11 + 2 unequal charges on the sphere S² with the Gaussian core exp(−3r²)

13 classical particles lie on the unit sphere in ℝ³: 11 of kind A with charge q = 1 and 2 of kind B with charge q = 3. A pair at chord distance r has the energy qq′ times exp(−3r²). Enclose the lowest total energy E₀.

Bounds are rounded outwards (lower ones down, upper ones up). Unless stated otherwise, gaps come from the printed bounds, and shares of the gap are rounded so that they add up.

With t = x·y = 1 − r²/2, two unit charges have f(t) = exp(6t − 6). The zonal polynomials of S² are P₁ = t, P₂ = (3t² − 1)/2, P₃ = (5t³ − 3t)/2, P₄ = (35t⁴ − 30t² + 3)/8, … By the addition theorem, Σ_ij z_i z_j P_k(t_ij) ≥ 0 for any weights z.

First take z = q. Then any h = Σ c_k P_k ≤ f with c₁, c₂, … ≥ 0 gives E₀ ≥ [289c₀ − 29h(1)]/2, as Σq = 17 and Σq² = 29. That is the Delsarte–Yudin problem for M = 289/29 ≈ 9.966 equal particles. If their low multipoles vanished, a particle's partners would have Σ t^j = M⟨t^j⟩ − 1, with the uniform average ⟨t^j⟩, that is −1, 2.3218, −1, 0.9931, −1, … The best h of degree m touches f at the nodes t of their Gauss or Radau rule, with weights w, and proves 14.5 Σ w f. The table uses the unrounded t and w.
m | t (w) | f(t) | lower bound
1 | −0.112 (8.97) | 0.001269 | 0.16
2 | −1 (2.13), 0.166 (6.83) | 6.144×10⁻⁶, 0.006709 | 0.66
3 | −0.667 (3.98), 0.332 (4.99) | 4.523×10⁻⁵, 0.01818 | 1.316
4 | −1 (0.54), −0.561 (3.77), 0.356 (4.66) | 6.144×10⁻⁶, 8.536×10⁻⁵, 0.02101 | 1.423

A single h touches f at the same t for all pairs, whatever their charges. Instead give pairs of the kinds a and b their own h_ab = c_ab + Σ G_k[a, b] P_k ≤ f. If the matrices G_k are positive semidefinite, each multipole term T_k = ½ Σ_ij q_i q_j G_k[a_i, a_j] P_k(t_ij) is nonnegative, and E is a constant plus Σ_pairs qq′(f − h_ab) + Σ T_k. A certificate of degree 4, checked in interval arithmetic, is
h_AA = 0.052096 + 0.13297 P₁ + 0.14012 P₂ + 0.09488 P₃ + 0.03564 P₄
h_AB = 0.033974 + 0.079 P₁ + 0.07557 P₂ + 0.04165 P₃ + 0.01111 P₄
h_BB = 0.021002 + 0.04694 P₁ + 0.04076 P₂ + 0.01829 P₃ + 0.00347 P₄
The G_k pass an exact positivity test, with determinants 6.1×10⁻⁷, 4.7×10⁻⁷, 6.3×10⁻⁷, 2.4×10⁻⁷. The constant is qq′c_ab for each pair, less ½q² Σ_k G_k[a, a] for each particle:
E₀ ≥ 55 × 0.052096 + 66 × 0.033974 + 9 × 0.021002 − 5.5 × 0.40361 − 9 × 0.10946 = 2.091587.

Semidefinite programs give the best certificates. The middle columns are the dual optimum's nearest shell with at least 0.05 partners, as t (partners), and are uncertified.
degree | A around A | A around B | B around B | lower bound | seconds
1 | −0.051 (10) | −0.132 (11) | −0.213 (1) | 0.18 | 0.08
2 | 0.254 (7.67) | 0.138 (8.03) | 0.023 (1) | 0.77 | 0.1
4 | 0.539 (4.25) | 0.317 (5.82) | 0.158 (0.6) | 2.092 | 0.2
5 | 0.546 (4.12) | 0.36 (4.76) | 0.197 (1) | 2.1851 | 0.2
6 | 0.545 (4.07) | 0.363 (4.96) | 0.229 (0.73) | 2.1931 | 0.2
10 | 0.547 (4.02) | 0.362 (5.1) | 0.231 (0.63) | 2.1952 | 0.3
18 | 0.547 (4.01) | 0.362 (5.09) | 0.232 (0.64) | 2.1957 | 0.9

The best of 800 numerical descents (point group C2v) has its nearest pairs in these ranges (up to four in a row).
pairs | t (partners) | energy of all such pairs
A around A | 0.6 to 0.48 (3.82), −0.14 to −0.18 (1.27), −0.25 to −0.28 (1.64), −0.38 to −0.42 (1.09) | 1.4252
A around B | 0.44 to 0.38 (4), 0.26 (2), −0.39 (2), −0.53 (2) | 0.8165
B around B | −0.61 (1) | 0.0006
So 2.1957 ≤ E₀ ≤ 2.2423. Relative to the upper bound, the gap is 37% with a single h of degree 4, and with matrices 92% at degree 1, 66% at 2, 6.7% at 4, 2.6% at 5, 2.2% at 6, 2.1% at 10 and 2.1% at 18.

From unrounded values, the last gap comes from f − h on AB pairs (34%), T₆ (15%), f − h on BB pairs (13%), f − h on AA pairs (10%) and other terms, each no larger (28% in all). In the degree-18 certificate, the top eigenvectors of G₁, G₂, …, times the charges, weight a B 1.72, 1.52, 1.18, 0.62, −0.32, −2.69 times as much as an A, against the charge ratio 3.